Deep tunnelling of CF₃ in 1-bromo-1-chloro-1,2,2,2-tetrafluoroethane

The CF₃ group of 1-bromo-1-chloro-1,2,2,2-tetrafluoroethane (SMILES FC(F)(F)C(F)(Cl)Br) turns about its C–C bond. In cm⁻¹, on 2π-periodic functions,

H = −0.243 d²/dφ² + V, V = 2492(1 − cos 3φ)/2 + 39(1 − cos 6φ)/2.

V was fitted to MP2/def2-TZVP energies along a relaxed scan, and F = 0.243 comes from the reduced moment of inertia; the rounded numbers define H.

The ground state, of energy E₀, has period 2π/3. The lowest level whose state gains a phase exp(2πi/3) over that angle lies higher by δ. Bound δ without subtracting two energies. All claims are about this model, not about experiment.

Bounds on E₀, δ and the integrals M and R are rounded outwards (lower ones down, upper ones up), but the tabulated q± and ψ± to the nearest. Ratios, percentages and bounds on δ come from the printed numbers.

Put θ = 3φ, let ψ be the ground state, and write M = ∫ψ² dθ and R = ∫ψ⁻² dθ over one period. Write the other state as fψ, with f(θ + 2π) = exp(2πi/3)f(θ). Then δ = min 2.187∫ψ²|f′|²/∫ψ²|f|². Over any period f changes by √3|f|, so by Cauchy–Schwarz 3|f|² ≤ R∫ψ²|f′|², and δ ≥ 6.561/(MR). Since 4·39 < 2492, V rises all the way from θ = 0 to π, and ψ falls. Now try f = 1 + (exp(2πi/3) − 1)t, with t(θ) = R⁻¹∫₀^θ ψ⁻². It has |f|² = 1 − 3t(1 − t), and ψ²t ≤ θ/R up to π, so ∫ψ²|f|² ≥ M − 3π²/R and δ ≤ 6.561/(MR − 3π²).

A rough E₀ is enough. With c = cos θ, exp(17.27c) has local energy 632.7209 − 1208.231c + 613.2791c² ≥ 37.63, which is Barta's lower bound. The state cos^68(θ/2) has ⟨c⟩ = 68/69 and energy 2.187·68²/540 + 2492/138 + 39·137/(69·70) ≈ 18.727 + 18.058 + 1.106. So 37.63 ≤ E₀ ≤ 37.9.

Start at the barrier top with ψ = 1, ψ′ = 0, and follow ψ″ = qψ, q = (V − E₀)/2.187, into the well. By Sturm's comparison a larger q makes ψ larger. On 4 steps of 45°, use q₊ = (max V − 37.63)/2.187 or q₋ = (min V − 37.9)/2.187, with values of ψ± at each step's end:

θ | V | q₋ | q₊ | ψ₋ | ψ₊
180° to 135° | 2492.0 to 2146.6 | 964.2 | 1122 | 1.95×10¹⁰ | 1.34×10¹¹
135° to 90° | 2146.6 to 1285.0 | 570.2 | 964.3 | 3.14×10¹⁸ | 5.43×10²¹
90° to 45° | 1285.0 to 384.4 | 158.5 | 570.4 | 8.93×10²² | 8.74×10²⁹
45° to 0° | 384.4 to 0.0 | −17.33 | 158.6 | held | 2.50×10³⁴

The first entries are cosh(31.05π/4) and cosh(33.50π/4). ψ₋ is held constant from the step on which it would turn down, since the true ψ keeps rising. Integrating exactly, M ≤ 2∫ψ₊² ≤ 4.96×10⁶⁷ and R ≤ 2∫ψ₋⁻² ≤ 0.0645, which already proves δ ≥ 2.05×10⁻⁶⁶ cm⁻¹. The table refines the steps, and its starred rows use 37.8886 ≤ E₀ ≤ 37.8888, from 33 plane waves and a Schur complement.

steps | M | R | δ | upper/lower | time
4 | [1.31×10⁴⁶, 4.96×10⁶⁷] | [0.0597, 0.0645] | [2.05×10⁻⁶⁶, 8.39×10⁻⁴⁵] | 4.1×10²¹ | <1 ms
20 | [6.07×10⁵⁵, 1.14×10⁶⁰] | [0.05970, 0.05989] | [9.60×10⁻⁵⁹, 1.82×10⁻⁵⁴] | 19000 | 2 ms
100 | [3.30×10⁵⁷, 2.40×10⁵⁸] | [0.059702, 0.059715] | [4.57×10⁻⁵⁷, 3.34×10⁻⁵⁶] | 7.3 | 9 ms
500 | [7.23×10⁵⁷, 1.10×10⁵⁸] | [0.0597039, 0.0597087] | [9.98×10⁻⁵⁷, 1.52×10⁻⁵⁶] | 1.52 | 40 ms
2500 | [8.46×10⁵⁷, 9.37×10⁵⁷] | [0.0597044, 0.0597080] | [1.17×10⁻⁵⁶, 1.30×10⁻⁵⁶] | 1.11 | 200 ms
2500* | [8.47×10⁵⁷, 9.17×10⁵⁷] | [0.05970756, 0.05970784] | [1.198×10⁻⁵⁶, 1.298×10⁻⁵⁶] | 1.083 | 200 ms
20000* | [8.769×10⁵⁷, 8.857×10⁵⁷] | [0.059707675, 0.059707712] | [1.240×10⁻⁵⁶, 1.254×10⁻⁵⁶] | 1.011 | 1.5 s

At 2500 steps the rough E₀ accounts for 24% of ln(upper/lower). In the end E₀ is known to 0.0002 cm⁻¹ and δ to 1.4×10⁻⁵⁸, or 1.1% of itself; subtraction would need both levels to 60 digits (uncertified, it gives 1.2469×10⁻⁵⁶). Half a tunnelling period of the CF₃ group in 1-bromo-1-chloro-1,2,2,2-tetrafluoroethane is about 1.3×10⁴⁵ s. Mathieu's deep-well formula 13.122·√(2/π)·s^(3/4)·exp(−4√s), with s = 2492/2.187 ≈ 1139.46 and the term 39(1 − cos 6φ)/2 ignored, gives 4.70×10⁻⁵⁶, or 3.79 times the lower bound.

Gaps and ratios use the printed bounds unless stated. Intermediate decimals and uncertified values are each rounded from full precision. The final bounds are the row with 20000 steps, and the worked staircase is the first row.